Bounds on the charge gap of an 11-site piece of the square lattice in the extended Hubbard model

The sites, with one orbital each, lie on a square grid:

 1   2       3
 4   5   6   7
         8   9
        10  11

The 13 nearest-neighbour bonds are 1–2, 4–5–6–7, 8–9, 10–11, 1–4, 2–5, 3–7, 6–8, 7–9, 8–10 and 9–11. The Hamiltonian is H = −t Σ hᵢⱼ + U Σ nᵢ↑nᵢ↓ + V Σ (nᵢ − 1)(nⱼ − 1), where hᵢⱼ = Σσ (c†ᵢσ cⱼσ + h.c.) hops along a bond. Here t = 1, U = 2 and V = 1 on the bonds, so energies are in units of t.

E(N) is the lowest energy of this finite lattice model with N electrons and any spin. We bound Δ = E(12) + E(10) − 2E(11).

Bounds are rounded outwards (lower ones down, upper ones up). Differences and percentages come from the printed numbers.

The one-electron levels are ±2.586, ±2.044, ±1.264, ±0.733 and 0 (three times), so 11 free electrons leave an open shell, with three in the three orbitals at 0. The interaction alone is least for occupations such as 20002022002, 20102022002 and 02220200220, with 10, 11 and 12 electrons. The graph is bipartite, so particle–hole symmetry gives E(12) = E(10) + 2.

energy | N = 10 | N = 11 | N = 12 | second difference
free electrons | −13.254 | −13.254 | −13.254 | 0.000
least interaction energy | −3 | −2 | −1 | 0
best determinant found (upper bounds) | −11.602 | −10.379 | −9.602 | −0.446
Lanczos vector (upper bounds) | −11.819 | −10.749 | −9.819 | −0.140

The Lanczos vectors have spins 0, 1/2 and 0. To prove Δ < 0, a lower bound on E(11) must exceed the mean of its neighbours' upper bounds, −10.819. For each N we minimize ⟨H⟩ over moments for which ⟨A†B⟩ is a positive semidefinite matrix and ⟨A†(Σnᵢ − N)⟩ = 0, averaging over the symmetry (2↔4), and verify the dual solution in interval arithmetic. For N = 11 every multiplet has a member with total Sᶻ = ½, so that is fixed too. Rung 0 draws A and B from 1, cᵢσ, nᵢ, nᵢ↑nᵢ↓, cᵢ↑cᵢ↓ and the spins Sᵢ, and each later rung adds a family, all together with adjoints, spin-rotated images and i ↔ j.

rung | added | most moments | seconds | E(10) ≥ | E(11) ≥ | E(12) ≥ | Δ ≥ | Δ ≤
0 | – | 387 | 0.2 | −16.247 | −15.426 | −14.247 | −8.996 | 9.214
1 | nᵢ↓cᵢ↑ on the 11 sites | 524 | 0.3 | −15.354 | −14.577 | −13.354 | −7.210 | 7.516
2 | c†ᵢσ cⱼσ′ and cᵢσ cⱼσ′ on the 13 bonds | 1383 | 2.2 | −13.222 | −12.437 | −11.222 | −2.946 | 3.236
3 | Sᶻᵢcⱼ↑ + S⁻ᵢcⱼ↓ on the 13 bonds | 1905 | 5.5 | −13.145 | −12.348 | −11.145 | −2.792 | 3.058
4 | nᵢcⱼ↑ on the 13 bonds | 2759 | 17 | −12.411 | −11.600 | −10.411 | −1.324 | 1.562
5 | c†ⱼ↓cᵢ↑cᵢ↓ on the 13 bonds | 3926 | 47 | −12.332 | −11.512 | −10.332 | −1.166 | 1.386

No rung decides the sign of Δ, which the trial states put at −0.140. The last brackets on the three energies are 0.513, 0.763 and 0.513 wide, which makes that on Δ 2.552 wide, or 1823% of the trial states' |Δ|.

Rung 4 gives these bounds when it is told less about the sector. With only the mean number fixed, it admits an equal mixture of 10 and 12 electrons, so no list of operators could prove Δ < 0.

rung 4 with | E(10) ≥ | E(11) ≥ | E(12) ≥ | Δ ≥ | Δ ≤
no condition on Sᶻ | −12.411 | −11.641 | −10.411 | −1.324 | 1.644
only ⟨Σnᵢ⟩ = N | −12.420 | −11.651 | −10.420 | −1.342 | 1.664

These are some of the last rung's uncertified moments, with the symmetry-averaged trial states' in brackets.

moment | N = 10 | N = 11 | N = 12
⟨n₁⟩ | 1.050 (1.463) | 1.000 (1.000) | 0.950 (0.537)
⟨n₂⟩ | 0.749 (0.388) | 1.000 (1.000) | 1.251 (1.612)
⟨n₃⟩ | 0.765 (0.537) | 1.000 (1.000) | 1.236 (1.463)
⟨n₅⟩ | 1.076 (1.542) | 1.000 (1.000) | 0.924 (0.458)
⟨n₆⟩ | 0.857 (0.518) | 1.000 (1.000) | 1.143 (1.482)
⟨n₇⟩ | 1.051 (1.298) | 1.000 (1.000) | 0.949 (0.702)
⟨n₈⟩ | 1.056 (1.533) | 1.000 (1.000) | 0.944 (0.467)
Σ⟨nᵢ↑nᵢ↓⟩ | 2.327 (2.842) | 2.703 (2.813) | 3.327 (3.842)

Around other electron numbers, rung 3 gives:

N | E(N) ≥ | E(N) ≤ | Δ ≥ | trial Δ | Δ ≤
7 | −11.783 | −10.870 | – | – | –
8 | −12.986 | −11.850 | −1.322 | 0.816 | 3.088
9 | −13.239 | −12.014 | −2.103 | 0.359 | 2.809
10 | −13.145 | −11.819 | −1.949 | 0.875 | 3.527
11 | −12.348 | −10.749 | −2.792 | −0.140 | 3.058
12 | −11.145 | −9.819 | −1.949 | 0.875 | 3.527
13 | −9.239 | −8.014 | −2.103 | 0.359 | 2.809
14 | −6.986 | −5.850 | −1.322 | 0.816 | 3.088
15 | −3.783 | −2.870 | – | – | –